The lowest band of a two-dimensional electron in a stepped magnetic field

H = −∂²/∂x² + (−i∂/∂y − A(x))² acts in the continuum plane. The field B = A′ is 1 for x < 0, 0.5 for 0 < x < 1 and 1 for x > 1, and A(0) = 0. Enclose E, the bottom of the spectrum.

Bounds are rounded outwards (lower ones down, upper ones up), and the least values of G and the parabolas' minima are rounded down. Gaps come from the printed numbers.

Here A = x, ½x and x − 0.5 in turn. For ψ = e^(iky)f(x), the potential for f is (A − k)², with lowest level E(k). The commutator of the two velocities gives H ≥ B ≥ 0.5. Keeping some kinetic energy, H ≥ −0.19∂²/∂x² + 0.9B, a potential with steps 0.9, 0.45 and 0.9 whose spectrum starts above 0.746.

From above, take f = 15 + 4x − 4x² on −1.5 < x < 2.5, and 0 elsewhere.
x | ∫f² | ∫f′² | ∫Af² | ∫A²f²
−1.5 to 0 | 1503/10 | 168 | −2619/40 | 12069/280
0 to 1 | 3683/15 | 16/3 | 3683/60 | 8521/420
1 to 2.5 | 1503/10 | 168 | 1125/8 | 40923/280
The best k is ⟨A⟩ ≈ 0.2500, with energy 0.6250 + 0.3837 − 0.0625, so E ≤ 0.947.

At k = 0.2, for any continuous F, expanding ∫(f′ + Ff)² ≥ 0 bounds E(k) by the least of G = F′ − F² + (A − 0.2)².
x | F | G | least
below −1 | −0.36 + 0.9x | 0.8104 + 0.248x + 0.19x² | 0.752
−1 to −0.75 | −0.34 + 0.92x | 0.8444 + 0.2256x + 0.1536x² | 0.761
−0.75 to −0.5 | −0.34 + 0.92x | 0.8444 + 0.2256x + 0.1536x² | 0.761
−0.5 to −0.25 | −0.36 + 0.88x | 0.7904 + 0.2336x + 0.2256x² | 0.730
−0.25 to 0 | −0.36 + 0.88x | 0.7904 + 0.2336x + 0.2256x² | 0.746
0 to 0.25 | −0.36 + 0.84x | 0.7504 + 0.4048x − 0.4556x² | 0.750
0.25 to 0.5 | −0.34 + 0.76x | 0.6844 + 0.3168x − 0.3276x² | 0.743
0.5 to 0.75 | −0.34 + 0.76x | 0.6844 + 0.3168x − 0.3276x² | 0.737
0.75 to 1 | −0.4 + 0.84x | 0.72 + 0.472x − 0.4556x² | 0.736
1 to 1.25 | −0.44 + 0.88x | 1.1764 − 0.6256x + 0.2256x² | 0.746
1.25 to 1.5 | −0.44 + 0.88x | 1.1764 − 0.6256x + 0.2256x² | 0.742
1.5 to 1.75 | −0.44 + 0.88x | 1.1764 − 0.6256x + 0.2256x² | 0.745
1.75 to 2 | −0.37 + 0.84x | 1.1931 − 0.7784x + 0.2944x² | 0.732
above 2 | −0.49 + 0.9x | 1.1499 − 0.518x + 0.19x² | 0.873
So E(0.2) ≥ 0.730, against an uncertified estimate of 0.769. That is weaker than the commutator bound.

Outside −2.5 ≤ k ≤ 3, |A − k| ≥ 2.5 for 0 ≤ x ≤ 1. Any zero of A − k then has 2.5 magnetic lengths of uniform field on each side. Cut out with Neumann ends, that oscillator starts above 0.98|B|, and the potential is higher everywhere else, so E(k) ≥ 0.98. In between, E(k) − k² is a minimum of functions linear in k, so it's concave and lies above its chords. Fine step potentials bound E(k) at each node:
k | E(k) ≥ | parabola below E back to the last node (rounded) | its minimum
−2.5 | 0.999 | – | –
−1.8 | 0.996 | k² + 4.295714k + 5.488286 | 0.874 at −2.15
−1.2 | 0.973 | k² + 2.9617k + 3.0870 | 0.894 at −1.48
−0.5 | 0.868 | k² + 1.5500k + 1.3930 | 0.792 at −0.78
−0.2 | 0.810 | k² + 0.5067k + 0.8713 | 0.807 at −0.25
0 | 0.782 | k² + 0.0600k + 0.7820 | 0.781 at −0.03
0.17 | 0.769 | k² − 0.2465k + 0.7820 | 0.766 at 0.12
0.24 | 0.768 | k² − 0.4243k + 0.8122 | 0.767 at 0.212
0.3 | 0.769 | k² − 0.5233k + 0.8360 | 0.767 at 0.262
0.4 | 0.773 | k² − 0.6600k + 0.8770 | 0.768 at 0.33
0.7 | 0.810 | k² − 0.9767k + 1.0037 | 0.765 at 0.49
1 | 0.868 | k² − 1.5067k + 1.3747 | 0.807 at 0.75
1.5 | 0.953 | k² − 2.3300k + 2.1980 | 0.840 at 1.17
2.2 | 0.995 | k² − 3.6400k + 4.1630 | 0.850 at 1.82
3 | 0.999 | k² − 5.1950k + 7.5840 | 0.836 at 2.60
The weakest stretch, 0.4 to 0.7, gives E ≥ 0.765.

Finite elements at k = 0.25 give E ≤ 0.768610. Adding nodes where the bound is weakest, with each E(k) bounded to five places:
nodes | weakest k | lower | gap/max abs(B) | seconds
2 | 0.25 | −6.6 | 7.4 | 1
4 | −1.21 | −0.7 | 1.5 | 2
7 | −0.52 | 0.51 | 0.26 | 3
11 | 0.45 | 0.747 | 0.022 | 4
16 | 0.12 | 0.7676 | 0.0010 | 5
21 | 0.25 | 0.768520 | 9.0e-5 | 7
With 21 nodes, the parabolas stay above the unrounded upper bound outside [0.17, 0.3], so any minimizing k lies there.

At k = 0.25, ⟨x⟩ ≈ 0.50, ⟨(A − k)²⟩ ≈ 0.339 and E″ ≈ 0.45, and the regions hold 0.25893, 0.48214 and 0.25893 of the state (uncertified). The band dips at least 0.231 below the bulk Landau level 1.